Bounding an observable with 2-RDM conditions: 7 electrons in 6 orbitals of the radical cation of pyridazine

C₄H₄N₂⁺, the radical cation of pyridazine (SMILES c1ccnnc1, with its heavy atoms numbered from the left). It lies in the yz plane. Bond lengths in Å: N4–N5 1.23; N5–C6 1.31. We keep 7 electrons in 6 atom-centred combinations of ROHF/6-31G orbitals of the doublet, and freeze the other 34. They are 1 = sp(N5→C6), 2 = sp(C6→N5), 3 = sp(N4), 4 = p(N5), 5 = px(N5), 6 = px(C6).

H = Σ h_pq E_pq + ½ Σ (pq|rs)(E_pq E_rs − δ_qr E_ps), where E_pq = a_p†a_q + b_p†b_q, and a and b annihilate up and down electrons. Our bounds are for this finite model, defined by these rounded integrals, with h_pq = h_qp, (pq|rs) = (qp|rs) = (rs|pq) and all others zero. Repulsion integrals under 2 were replaced by their mean field. All energies are in millihartree.
h11 = −4212, h22 = −3066, h33 = −2860, h44 = −3739, h55 = −3549, h66 = −2602, h12 = −629, h13 = 41, h14 = 72, h23 = 19, h24 = 153, h34 = −152, h56 = −163
(11|11) = 984, (11|22) = 556, (11|33) = 317, (11|44) = 700, (11|55) = 677, (11|66) = 391, (22|22) = 802, (22|33) = 240, (22|44) = 407, (22|55) = 406, (22|66) = 563, (33|33) = 707, (33|44) = 349, (33|55) = 334, (33|66) = 252, (44|44) = 732, (44|55) = 596, (44|66) = 315, (55|55) = 620, (55|66) = 328, (66|66) = 517
(12|12) = 13, (13|13) = 3, (14|14) = 85, (15|15) = 97, (16|16) = 2, (24|24) = 14, (25|25) = 4, (26|26) = 58, (34|34) = 5, (35|35) = 2, (36|36) = 5, (45|45) = 38, (56|56) = 5
(11|12) = 15, (11|13) = 24, (11|14) = −51, (11|23) = −7, (11|24) = −4, (11|34) = 5, (11|56) = −8, (22|12) = 9, (22|13) = 9, (22|14) = −49, (22|23) = −4, (22|24) = −49, (22|34) = 7, (22|56) = −6, (33|14) = −18, (33|23) = −6, (33|24) = 9, (33|34) = −6, (44|12) = 4, (44|13) = 7, (44|14) = 7, (44|23) = −7, (44|24) = 29, (44|56) = −10, (55|12) = 4, (55|13) = 7, (55|14) = −20, (55|23) = −7, (55|24) = 12, (55|34) = 4, (55|56) = −9, (66|12) = −7, (66|13) = 4, (66|14) = −25, (66|23) = −3, (66|24) = −26, (66|34) = 4, (66|56) = −10
(12|14) = −3, (12|24) = −5, (12|56) = 4, (14|23) = 2, (14|24) = 12, (14|34) = −6, (15|25) = 8, (15|26) = 20, (15|35) = −4, (15|45) = 18, (15|46) = −5, (16|25) = 2, (24|34) = −2, (24|56) = −2, (25|26) = 7, (25|45) = 4, (26|36) = −2, (26|46) = −5, (45|46) = −2

We want two-sided bounds on A = E41, the bond order between sp(N5→C6) and p(N5), in the lowest doublet. Which conditions matter for it? The variational 2-RDM (two-electron reduced density matrix) lower bound, or bootstrap, is a semidefinite program. Its unknowns are the one- and two-body moments (expectation values), and it minimizes ⟨H⟩ under conditions that the true state meets. The moments that it finds, the minimizer, need not be those of any state. They can be taken real, and averaged over spin rotations and the changes of orbitals' signs that leave H unchanged. For an open shell, averaging over rotations makes the program smaller but the bound weaker. We start with the sum rules ⟨N⟩ = 7, ⟨E_pq N⟩ = 7⟨E_pq⟩ and ⟨S²⟩ = ¾, and with ⟨O†O⟩ ≥ 0 for every O that removes two electrons (the P condition), adds two (Q) or moves one (G). To bound A, we minimize ⟨A⟩ or ⟨−A⟩ instead, with the ceiling ⟨H⟩ ≤ −16128.50, which is just above the energy of the trial state. At each step we try further conditions, going on to larger ones, up to a limit, if none gains much. We shortlist them by their results, and from that list keep the cheapest that narrows the range at least three quarters as much as the best. Tables also give the gain in the energy bound.

For orbital 1, say, α1 = a1†a1, β1 = b1†b1, α1′ = 1 − α1, n1 = E11, m1 = 2 − n1, q1 = n1 − 1, S1 is its spin, and s1 projects on single occupation. A configuration lists the number of electrons in each orbital. We compare with a trial state, here the lowest doublet eigenvector, at −16128.512. Its main configurations, with their weights rounded down, are 111211 14.5%, 112111 12.5%, 202111 10.1%, 112120 10.0%, 201211 9.7%, 111220 7.7%. Numbers are computed in floating point unless they are called proved. Proved bounds are rounded outwards. Unproved energies and gains can be off by 1 in their last digit, as we round them so that they add up. Working uses the printed numbers, an expectation value given without working uses the unrounded moments, and a 0 may be a small number rounded.

The trial state has ⟨A⟩ = 0.1656. Adding λA to H, made Hermitian, would change its energy by λ⟨A⟩ − ½χλ² to second order, with χ = 0.572 per hartree. So actual states with a small extra energy g can shift ⟨A⟩ by about √(2χg). P, Q and G bound the energy by −16133.764, which is g = 5.264 below the ceiling, and that suggests a range of ±0.0776. Diagonalizing H + λA for all λ shows that actual doublet states within that g shift it by −0.0783 and +0.0766 at most.

Step 1. The range is 0.0874 to 0.2438, a width of 0.1564. We always look at the end that is further from the trial state's value. Here that is the upper end, the minimizer of ⟨−A⟩. We show a few of the moments, rounded, in units of 10⁻⁴. We mostly pick ones that differ a lot from the trial state's, or that A or a test below depends on.
moment | meaning | trial state | minimizer
q4 | excess electrons in p(N5) | 4454 | 4680
s3 | sp(N4) singly occupied | 5051 | 5608
S1·S4 | spin correlation of sp(N5→C6) and p(N5) | −32 | −237
S3·S5 | spin correlation of sp(N4) and px(N5) | 19 | 68
S4·S5 | spin correlation of p(N5) and px(N5) | 153 | 218
E41 | an electron from sp(N5→C6) to p(N5) | 1656 | 2438
E42 | an electron from sp(C6→N5) to p(N5) | −2066 | −2390
Against the trial state, the minimizer changes the terms of H that move no electrons by +3.94. Among the others, it saves most on moving an electron from sp(N5→C6) to p(N5) (−13.06), then an electron from sp(C6→N5) to p(N5) (−10.46), then an electron from sp(N5→C6) to sp(N4) (−5.51).

In the first two steps we search separately for broken equations ⟨[H, E_pq]⟩ = 0, and may reserve a numbered test for one of them, even if other kinds of test promise more. To find the other numbered tests, we scan thousands of simple inequalities at the minimizer, and pick a few that it breaks, favouring short ones with a large estimated gain.

(1) An eigenstate's energy doesn't change to first order when p(N5) is rotated into sp(C6→N5), so ⟨[H, E24]⟩ = 0. We write out the commutator's largest terms, with the moments as plain numbers, and add the others last.
⟨[H, E24]⟩ = ⟨845 E42 − 632 E41 + 136 q4 − 367 E42m2 − 61 E41E24 − 297 E42n4 + 39 + …⟩ = 845(−0.239) − 632(0.2438) + 136(0.468) − 367(−0.1484) − 61(−0.7269) − 297(−0.1483) + 39 + 47.83 ≈ −62.71, which is impossible.

(2) Let T = S5 + S6, the spin of px(N5) and px(C6), and R = S − T. They must couple to spin ½, so T·S = ½(S² + T² − R²) is 0 if T² = 0, and otherwise has these ranges: T² = ¾, −¼ to ¾; T² = 2, −½ to 1. So T² − T·S ≥ 0.
⟨T·R⟩ = ⟨S1·S5 + S2·S5 + S3·S5 + S4·S5 + S1·S6 + S2·S6 + S3·S6 + S4·S6⟩ = 186 + (−195) + 68 + 218 + (−197) + 183 + 3 + (−218) = 48
With T·S = T² + T·R, ⟨T² − T·S⟩ = ⟨−T·R⟩ = −48, which is impossible. The trial state gives 34.

(3) An odd number of electrons in sp(N5→C6), sp(C6→N5), sp(N4) and p(N5) leaves a net spin. With Y = q1 + q2 + q3 + q4 − 1 and T = S1 + S2 + S3 + S4, Y + 2Tz is odd, so its square is at least 1, and averaging over rotations gives 3Y² + 4T² ≥ 3.
⟨Y²⟩ = ⟨5 − 2 q1 − 2 q2 − 2 q3 − 2 q4 − s1 − s2 − s3 − s4 + 2 q1q2 + 2 q1q3 + 2 q1q4 + 2 q2q3 + 2 q2q4 + 2 q3q4⟩ = 50000 − 2(2660) − 2(−1704) − 2(4367) − 2(4680) − 5098 − 5439 − 5608 − 4577 + 2(−4227) + 2(1289) + 2(714) + 2(−926) + 2(−1107) + 2(−338) = 82
⟨T²⟩ = ⟨¾ s1 + ¾ s2 + ¾ s3 + ¾ s4 + 2 S1·S2 + 2 S1·S3 + 2 S1·S4 + 2 S2·S3 + 2 S2·S4 + 2 S3·S4⟩ = ¾(5098) + ¾(5439) + ¾(5608) + ¾(4577) + 2(−3555) + 2(−54) + 2(−237) + 2(171) + 2(−104) + 2(−320) = 7343.5
⟨3Y² + 4T² − 3⟩ = 3(82) + 4(7343.5) − 30000 = −380, which is impossible. The trial state gives 131.

Erdahl's T1 condition is ⟨O†O + OO†⟩ ≥ 0 for any sum O of products of three annihilators. The three-body terms cancel. T2 is like T1, but for products of a creator followed by two annihilators. Braces limit O to some orbitals. Three sets in braces give the orbitals for each of O's three factors. We can ask that a few orbitals have a positive reduced density matrix, with only the electron numbers and spins that the other orbitals can complete. Its higher moments are new unknowns, shared with any other condition on those orbitals. The Brillouin conditions are ⟨[H, E_pq]⟩ = 0, which holds in any eigenstate.
A condition's cost is its number of Lagrange multipliers: one for an equation or inequality, and r(r + 1)/2 for each spin block with r rows, which makes 2034 for P, Q and G.
To search for good orbitals for a type of condition, we estimate the gains of many choices for the end that we look at, solve with up to three of the most promising, and list the best for that end. Other candidates may just take the orbitals of a numbered test. In all we solve with 11 conditions, and list 8.
condition | cost | energy gain | least ⟨A⟩ | greatest ⟨A⟩ | width
(2) alone | 1 | 0.015 | 0.0874 | 0.2428 | 0.1554
(1) alone | 1 | 0.000 | 0.1190 | 0.2101 | 0.0911
(3) alone | 1 | 0.047 | 0.0874 | 0.2426 | 0.1552
Brillouin conditions | 15 | 0.000 | 0.1415 | 0.1891 | 0.0476
(2) for every choice of orbitals | 15 | 0.015 | 0.0874 | 0.2428 | 0.1554
T1 on {3,5,6} | 37 | 0.157 | 0.0876 | 0.2419 | 0.1543
density matrices of {2,3,4}, {3,5,6} and {4,5,6} | 312 | 0.393 | 0.0900 | 0.2404 | 0.1504
T2 on {5,6}†{5,6}{1,3,4} | 378 | 0.467 | 0.0908 | 0.2402 | 0.1494
The Brillouin conditions close 0% of the energy gap, but 70% of the range. We keep the Brillouin conditions.

Step 2. We look at the lower end, the minimizer of ⟨A⟩.
moment | meaning | trial state | minimizer
q6 | excess electrons in px(C6) | −2594 | −2485
s6 | px(C6) singly occupied | 5584 | 5678
S1·S4 | spin correlation of sp(N5→C6) and p(N5) | −32 | 205
E41 | an electron from sp(N5→C6) to p(N5) | 1656 | 1415
E51² | a pair from sp(N5→C6) to px(N5) | −117 | −243

(4) X = q5 + q6, the electrons in px(N5) and px(C6) less 2, takes integer values, so X² ≥ X.
⟨X⟩ = ⟨q5 + q6⟩ = 2571 + (−2485) = 86
⟨X²⟩ = ⟨2 − s5 − s6 + 2 q5q6⟩ = 20000 − 5647 − 5678 + 2(−4318) = 39
⟨½X(X − 1)⟩ = ½(39) − ½(86) = −23.5, which is impossible. The trial state gives 8.7.

(5) This tests the amplitude for moving a pair from sp(N5→C6) to sp(C6→N5) with the T1 operators u = a5a6b6, v = a1b1a6 and w = a2b2a6, writing (u,v) for ⟨u†v + vu†⟩.
(u,u) = ⟨α5α6β6 + α5′α6′β6′⟩ = ⟨½ − ½ s6 + ½ q5q6⟩ = 5000 − ½(5678) + ½(−4318) = 2
(v,v) = ⟨α1β1α6 + α1′β1′α6′⟩ = ⟨½ − ½ s1 + ½ q1q6⟩ = 5000 − ½(5266) + ½(−1) = 2366.5
(w,w) = ⟨α2β2α6 + α2′β2′α6′⟩ = ⟨½ − ½ s2 + ½ q2q6⟩ = 5000 − ½(5374) + ½(−232) = 2197
(u,v) = ⟨−a5†b6†b1a1⟩ = ⟨−½ E51E61⟩ = −½(102) = −51
(u,w) = ⟨−a5†b6†b2a2⟩ = ⟨−½ E52E62⟩ = −½(−101) = 50.5
(v,w) = ⟨a2†b2†b1a1⟩ = ⟨½ E21²⟩ = ½(3709) = 1854.5
For O = 9u + v − w, (O,O) = 81(2) + 2366.5 + 2197 + 18(−51) − 18(50.5) − 2(1854.5) = −810.5, which is impossible. The trial state gives 453.

T2′ extends T2 by letting each of its two squares add its own single annihilators, on any of the same orbitals, to O. Doublet or quartet limits O to that spin.
We solve with 15 conditions, and list 7.
condition | cost | energy gain | least ⟨A⟩ | greatest ⟨A⟩ | width
density matrix of {5,6} | 15 | 0.000 | 0.1417 | 0.1891 | 0.0474
T1 on {6}{1,2,5}{1,2,6} | 72 | 0.000 | 0.1417 | 0.1891 | 0.0474
T1 on {1,2,5,6} | 220 | 0.152 | 0.1423 | 0.1889 | 0.0466
quartet T2 on {1,2,3,4} | 300 | 0.504 | 0.1427 | 0.1859 | 0.0432
T2′ on {1,2,3,4}†{5,6}{5,6} | 416 | 0.420 | 0.1438 | 0.1882 | 0.0444
T2′ on {1,2,4} | 606 | 0.000 | 0.1416 | 0.1889 | 0.0473
T1 on {1,5}{2,6}{1,2,3,4,5,6} | 606 | 0.952 | 0.1459 | 0.1848 | 0.0389
We keep T1 on {1,5}{2,6}{1,2,3,4,5,6}.

Step 3. We look at the lower end, the minimizer of ⟨A⟩.
moment | meaning | trial state | minimizer
S1·S4 | spin correlation of sp(N5→C6) and p(N5) | −32 | 154
S4·S6 | spin correlation of p(N5) and px(C6) | −165 | −332
E32 | an electron from sp(C6→N5) to sp(N4) | 334 | 456
E41 | an electron from sp(N5→C6) to p(N5) | 1656 | 1459
E51² | a pair from sp(N5→C6) to px(N5) | −117 | −201

We solve with 14 conditions, and list 7.
condition | cost | energy gain | least ⟨A⟩ | greatest ⟨A⟩ | width
T1 on {2,3}{1,2,4}{1,3,4} | 181 | 0.334 | 0.1468 | 0.1840 | 0.0372
T2 on {1,2,4}†{2}{1,3,4} | 216 | 0.000 | 0.1460 | 0.1848 | 0.0388
T1 on {1,2,3,4} | 220 | 0.417 | 0.1469 | 0.1839 | 0.0370
quartet T2 on {1,2,3,4}†{1,5,6}{2,5,6} | 300 | 0.384 | 0.1462 | 0.1840 | 0.0378
density matrices of {1,2,3,4} and {3,4,5,6} | 1692 | 1.768 | 0.1511 | 0.1798 | 0.0287
T2 on {1,2,3,4,5,6}†{5,6}{1,2,5} | 2676 | 0.455 | 0.1464 | 0.1837 | 0.0373
all of T1 | 2695 | 2.202 | 0.1527 | 0.1789 | 0.0262
We keep the density matrices of {1,2,3,4} and {3,4,5,6}.

Step 4. We look at the lower end, the minimizer of ⟨A⟩.
moment | meaning | trial state | minimizer
S1·S4 | spin correlation of sp(N5→C6) and p(N5) | −32 | 84
S4·S6 | spin correlation of p(N5) and px(C6) | −165 | −294
E41 | an electron from sp(N5→C6) to p(N5) | 1656 | 1511
E51² | a pair from sp(N5→C6) to px(N5) | −117 | −187
E62² | a pair from sp(C6→N5) to px(C6) | −106 | −166

A triangle inequality says that the probabilities of an occupation pattern on three spin orbitals and of its opposite have a nonnegative sum.
We solve with 19 conditions, and list 9.
condition | cost | energy gain | least ⟨A⟩ | greatest ⟨A⟩ | width
T2′ on {1,2} | 81 | 0.000 | 0.1511 | 0.1798 | 0.0287
T1 on {1,2,5,6} | 220 | 0.013 | 0.1512 | 0.1798 | 0.0286
T2 on {1,2,4}†{1,2}{5,6} | 378 | 0.227 | 0.1512 | 0.1797 | 0.0285
all triangle inequalities | 440 | 0.000 | 0.1511 | 0.1798 | 0.0287
doublet T1 on {2,6}{1,2,3,4,5}{1,3,4,5,6} | 1275 | 0.439 | 0.1527 | 0.1784 | 0.0257
all of T1 | 2695 | 0.882 | 0.1545 | 0.1769 | 0.0224
T2′ on {1,2,5,6} | 2928 | 0.304 | 0.1517 | 0.1796 | 0.0279
T2′ on {1,2,3,4,5,6}†{1,2}{1,2,5,6} | 4035 | 0.504 | 0.1521 | 0.1786 | 0.0265
T2 on {1,2,4,5,6} | 9150 | 0.490 | 0.1523 | 0.1788 | 0.0265
We keep all of T1.

Step 5. We look at the upper end, the minimizer of ⟨−A⟩.
moment | meaning | trial state | minimizer
S1·S4 | spin correlation of sp(N5→C6) and p(N5) | −32 | −124
S3·S5 | spin correlation of sp(N4) and px(N5) | 19 | −61
S3·S6 | spin correlation of sp(N4) and px(C6) | −19 | 64
E41 | an electron from sp(N5→C6) to p(N5) | 1656 | 1769
E42 | an electron from sp(C6→N5) to p(N5) | −2066 | −2073

We solve with 11 conditions, and list 5.
condition | cost | energy gain | least ⟨A⟩ | greatest ⟨A⟩ | width
quartet T2 on {1,2,3,4} | 300 | 0.000 | 0.1545 | 0.1769 | 0.0224
density matrix of {1,2,4,6} | 846 | 0.851 | 0.1576 | 0.1732 | 0.0156
T1 on {1,2,3,4,5} | 875 | 0.000 | 0.1545 | 0.1769 | 0.0224
quartet T2 on {1,2,3,4,5,6}†{1,4,5,6}{2,4,5,6} | 1830 | 0.080 | 0.1545 | 0.1769 | 0.0224
T2′ on {1,2,3,4,5,6}†{1,2,5}{1,2,3,5} | 5919 | 0.298 | 0.1558 | 0.1760 | 0.0202
We keep the density matrix of {1,2,4,6}.

Step 6. We look at the lower end, the minimizer of ⟨A⟩.
moment | meaning | trial state | minimizer
S1·S4 | spin correlation of sp(N5→C6) and p(N5) | −32 | 25
S4·S6 | spin correlation of p(N5) and px(C6) | −165 | −249
E32 | an electron from sp(C6→N5) to sp(N4) | 334 | 373
E41 | an electron from sp(N5→C6) to p(N5) | 1656 | 1576
E51² | a pair from sp(N5→C6) to px(N5) | −117 | −128

Three-positivity is ⟨O†O⟩ ≥ 0 for every O with terms of degree one and three, with the three-body moments as new unknowns.
We solve with 11 conditions, and list 6.
condition | cost | energy gain | least ⟨A⟩ | greatest ⟨A⟩ | width
density matrices of {1,2,5}, {1,3,5}, {1,3,6} and {1,4,5} | 416 | 0.001 | 0.1576 | 0.1732 | 0.0156
all triangle inequalities | 440 | 0.000 | 0.1576 | 0.1732 | 0.0156
T1 on {1,2,3,4,5} | 875 | 0.000 | 0.1576 | 0.1732 | 0.0156
three-positivity on {1,2,5} | 1094 | 0.000 | 0.1576 | 0.1732 | 0.0156
T2′ on {1,2,3,4,5,6}†{5,6}{1,3,4,5,6} | 6789 | 0.187 | 0.1587 | 0.1722 | 0.0135
T2 on {1,2,4,5,6}†{1,4,5,6}{1,2,4,5,6} | 8535 | 0.014 | 0.1576 | 0.1731 | 0.0155
We keep T2′ on {1,2,3,4,5,6}†{5,6}{1,3,4,5,6}.

For comparison, we add whole conditions to P, Q and G in place of ours.
condition | cost | energy gap | width | width with the Brillouin conditions too
all of T1 | 2695 | 2.098 | 0.0983 | 0.0262
all of T2′ | 30201 | 0.215 | 0.0322 | 0.0079

For the member of the multiplet with Sz = S, which S₊ annihilates, instead of the average over rotations, P, Q and G alone would cost 5772 and leave an energy gap of 2.145.

For the conditions that we kept, the Lagrange multipliers write A and −A as constants plus terms with nonnegative expectation values (sum-of-squares certificates, too long to print). Rounding them and the trial state, checking in exact arithmetic and rounding the result outwards proves 0.1586 ≤ ⟨A⟩ ≤ 0.1723.